The order of 2 forms of H₂P₂, by two-sided energy bounds

A. cis-Diphosphene, HPPH, is a chain H–P–P–H with dihedral angle τ (0° is cis), with its middle bond along z, lying in the yz plane when planar. It has P–H = 1.43 Å, P–P = 2.05 Å, ∠HPP = 100° and τ = 0°. Its state is the lowest ¹A₁ in C₂v, from 5a₁² 5b₂² 6a₁² 6b₂² 7a₁² 2b₁².
B. trans-Diphosphene, HPPH, is a chain H–P–P–H with dihedral angle τ (0° is cis), with its middle bond along z, lying in the yz plane when planar. It has P–H = 1.44 Å, P–P = 2.04 Å, ∠HPP = 94° and τ = 180°. Its state is the lowest ¹Ag in C₂h, from 5ag² 5bu² 6bu² 6ag² 7ag² 2au².

At each geometry Ĥ is the Coulomb Hamiltonian of 12 electrons (20 more are frozen) in 10 orbitals: the highest occupied orbitals of restricted Hartree–Fock in cc-pVTZ, and the virtual combinations that complete the STO-3G space by largest overlap. Its rounded integrals define a finite-basis problem, not the continuum one. Bound the energy differences, in mEh, from k Lanczos steps on each Hartree–Fock (HF) determinant. Bounds are rounded outwards. Widths are taken from the printed bounds; other table entries, intermediate steps and diagnostics use unrounded values.

As exceptions, Ritz differences, bounds on differences and percentages based on them come from bounds that are already rounded. The percentage after “at least” is rounded down.

Count each spectrum from its own HF energy (−682.635 Eh for A), so that the first Lanczos element is a₁ = 0. Later diagonal elements are a_k, and off-diagonal ones b_k. β is the second level rounded down, proved by an untimed Cholesky factorization of the whole matrix with its lowest state lifted. Percentages are the largest uncertified weights of excitations.
form | HF energy | states | second level | β | largest part of b₁² | b₁ | a₂ | b₂
A | 0 | 3620 | 66% 7a₁² → 2a₂² | 338 | 11% 7a₁ 2b₁ → 2a₂ 7b₂ | 312.58 | 1296.51 | 558.09
B | −4.98706 | 3620 | 85% 7ag² → 2bg² | 323 | 9.8% 2au² → 2bg² | 313.34 | 1299.47 | 562.07

The lowest Ritz value U is an upper bound, and Temple's U − σ²/(β − U) a lower one. Lehmann's, the best from the same moments, is the lowest level after adding the diagonal element that makes β an eigenvalue. Take k = 2. For B, U = 1299.47/2 − √(1299.47²/4 + 313.34²) ≈ −71.61, with the residual σ = 562.07×71.61/√(313.34² + 71.61²) = 125.23, so Temple gives −71.61 − 125.23²/394.61 ≈ −111.4. Lehmann's extra element is 323 + 562.07²/(1299.47 − 323 + 313.34²/323) = 569.7, which gives −104.9. For A, U = 1296.51/2 − √(1296.51²/4 + 312.58²) ≈ −71.43, with the residual σ = 558.09×71.43/√(312.58² + 71.43²) = 124.33, so Temple gives −71.43 − 124.33²/409.43 ≈ −109.2. Lehmann's extra element is 338 + 558.09²/(1296.51 − 338 + 312.58²/338) = 587.7, which gives −103.1.

To enclose the difference between A and B (uncertified, 5.065), start from that of the HF energies, add a bound on the first one's correlation energy, and subtract the opposite bound on the second's. The correlation energies shown use Lehmann's bound:
k | ms | correlation, B | correlation, A | Ritz difference (no bound) | Temple | Lehmann | width/difference
1 | 22 | [−304.0, 0] | [−289.1, 0] | 5.0 | [−284.2, 309.0] | [−284.2, 309.0] | 120
2 | 44 | [−104.9, −71.6] | [−103.1, −71.4] | 5.2 | [−32.7, 45.0] | [−26.6, 38.5] | 13
3 | 67 | [−87.0, −79.9] | [−86.6, −79.7] | 5.19 | [−4.6, 15.0] | [−1.8, 12.3] | 2.8
4 | 89 | [−84.4, −82.1] | [−84.2, −81.9] | 5.19 | [0.9, 9.3] | [2.8, 7.5] | 0.93
6 | 130 | [−83.58, −83.29] | [−83.47, −83.20] | 5.08 | [4.28, 5.89] | [4.80, 5.37] | 0.11
8 | 180 | [−83.497, −83.460] | [−83.413, −83.382] | 5.07 | [4.972, 5.159] | [5.034, 5.103] | 0.014
10 | 230 | [−83.483, −83.478] | [−83.404, −83.400] | 5.07 | [5.056, 5.075] | [5.061, 5.071] | 0.0020

Against the uncertified −83.48 and −83.40, the printed upper bounds at k = 4 are off by 1.38 and 1.5, which cancel to 0.12 in their difference. In the enclosure they add, along with Lehmann's 0.92 and 0.8, to 4.6 before its own rounding. The first row to prove that A lies above B is k = 4. Correlation within this space raises the difference by at least 1.4%.

form | largest weights (uncertified) | correlation, k = 10 | above B | kJ/mol | CCSD(T), kJ/mol
A | 92% RHF and 2.8% 2b₁² → 2a₂² | [−83.404, −83.400] | [5.061, 5.071] | [13.28, 13.32] | 13.8
B | 92% RHF and 2.7% 2au² → 2bg² | [−83.483, −83.478] | 0 | 0 | 0

No other symmetry of the same spin in this space falls below these bounds. The last column, uncertified, correlates the valence electrons in all of cc-pVTZ. It puts A 3.8% above the middle of its interval.